Stability against breakup of an exciton on a neutral donor with hole mass 3 and electron mass 1 in a plane

Four point charges move in a continuous plane, with H = Σ pᵢ²/2mᵢ + Σᵢ<ⱼ qᵢqⱼ/rᵢⱼ and ħ = 1. Particles 1 to 4 have charges +1, +1, −1, −1 and masses ∞, 3, 1, 1. E is the bottom of the spectrum, with identical particles symmetric in space. Labels such as 13 name groups of particles. Is there a bound state, and by how much?

All bounds are rounded outwards (lower ones down, upper ones up), with T and the required −V rounded up. Percentages come from the printed numbers and, except the first trial function's, are rounded down.

By the HVZ theorem the continuum starts at the lowest breakup into two fragments. A trial energy proves binding only against lower bounds on those. A fragment with no attraction counts as 0, and a pair with attraction −g/r and ν = 1/mᵢ + 1/mⱼ has −2g²/ν. Triples are bounded below by a verified local energy (Barta) or by their pairs. Upper bounds come from Gaussians or from their own breakups. Rounded outwards:
13, 14: g = 1, ν = 1, energy −2
23, 24: g = 1, ν = 4/3, energy −1.5
123, 124: [−2.1627, −2.1407], at least 7.0% below its pair 13
134: [−2.2576, −2.2402], at least 12% below its pair 13
234: [−1.6876, −1.6706], at least 11% below its pair 23

The breakups, up to symmetry, are:
fragments | their charges | energy
13 + 24 | 0, 0 | −3.5
134 + 2 | −1, +1 | [−2.2576, −2.2402]
123 + 4 | +1, −1 | [−2.1627, −2.1407]
234 + 1 | −1, +1 | [−1.6876, −1.6706]
12 + 34 | +2, −2 | 0
The lowest is 13 + 24.

A first trial function is exp(−Σ aᵢⱼrᵢⱼ²), with a₁₃ = a₁₄ = 0.70, a₂₃ = a₂₄ = 0.36 and the rest zero. Its kinetic energy is Σaν ≈ (2 × 0.70 × 1 + 2 × 0.36 × 4/3) ≈ 2.36. Each ⟨1/r⟩ is √(2π/Ω), where Ω is the pair's resistance in a network of conductances aᵢⱼ: Ω₁₂ = 2.103, Ω₁₃ = Ω₁₄ = 1.186, Ω₂₃ = Ω₂₄ = 1.861, Ω₃₄ = 1.887. The potential energy is 1.729 − 2 × 2.302 − 2 × 1.837 + 1.825 ≈ −4.72. The total, about −2.36, is 33% short of −3.5000.

Sums of such Gaussians, symmetrized and with every aᵢⱼ locally optimized as a random search adds terms, under a growing cap on their widths, give in ball arithmetic the upper bounds U. Margins are relative, and rounded down.
Gaussians | U | margin below −3.5000 | seconds
1 | −2.88 | −17.8% | 0.02
3 | −3.54 | 1.14% | 0.05
8 | −3.90 | 11.4% | 0.2
20 | −3.9927 | 14.0% | 0.7
60 | −4.0098 | 14.5% | 2.2
200 | −4.0112 | 14.6% | 8.8

U first passes −3.5000 with three Gaussians. The system is bound, by at least 0.511. A separate splitting of H into triples gives E ≥ −5.132, so the binding energy is at most 1.64.

In the last trial state (⟨1/r⟩ is rounded so as to raise the energy, and ⟨r⟩ is uncertified):
pairs | qᵢqⱼ | ⟨1/r⟩ | ⟨r⟩ | ⟨r⟩ of the pair alone
12 | +1 | 1.7015 | 0.790 | –
13, 14 | −1 | 3.1726 | 0.644 | 0.500
23, 24 | −1 | 2.5188 | 0.762 | 0.667
34 | +1 | 1.6593 | 0.949 | –
Its potential energy is thus V ≤ −8.0220, and its kinetic energy is found to be T ≤ 1.6882/m₂ + 1.7243/m₃ + 1.7243/m₄. For other masses the same state, best dilated, gives E ≤ −V²/(4T). That proves binding if it's below each breakup whose fragments don't have opposite charges, since a 1/r tail binds any that do. For example:
change | T | E ≤ | those breakups ≥ | verdict
m₂ × 0.5 | 4.5741 | −3.517 | −3.200 (13 + 24) | bound
m₂ × 0.9 | 4.0739 | −3.949 | −3.460 (13 + 24) | bound
m₂ × 1.1 | 3.9602 | −4.062 | −3.535 (13 + 24) | bound
m₂ × 2 | 3.7300 | −4.313 | −3.715 (13 + 24) | bound
m₃ × 0.5 | 5.7357 | −2.804 | −2.858 (14 + 23) | undecided
m₃ × 0.9 | 4.2030 | −3.827 | −3.385 (14 + 23) | bound
m₃ × 1.1 | 3.8546 | −4.173 | −3.700 (13 + 24) | bound
m₃ × 2 | 3.1492 | −5.108 | −5.500 (13 + 24) | undecided
m₃ and m₄ × 0.5 | 7.4600 | −2.156 | −1.858 (13 + 24) | bound
m₃ and m₄ × 0.9 | 4.3946 | −3.660 | −3.185 (13 + 24) | bound
m₃ and m₄ × 1.1 | 3.6979 | −4.350 | −3.810 (13 + 24) | bound
m₃ and m₄ × 2 | 2.2871 | −7.034 | −6.400 (13 + 24) | bound
At the original masses it's enough that −V ≥ 7.4940 > √(4 × 4.0114 × 3.5000). The repulsions add up to at most 3.361 and can only raise thresholds, so they could all be 15% stronger.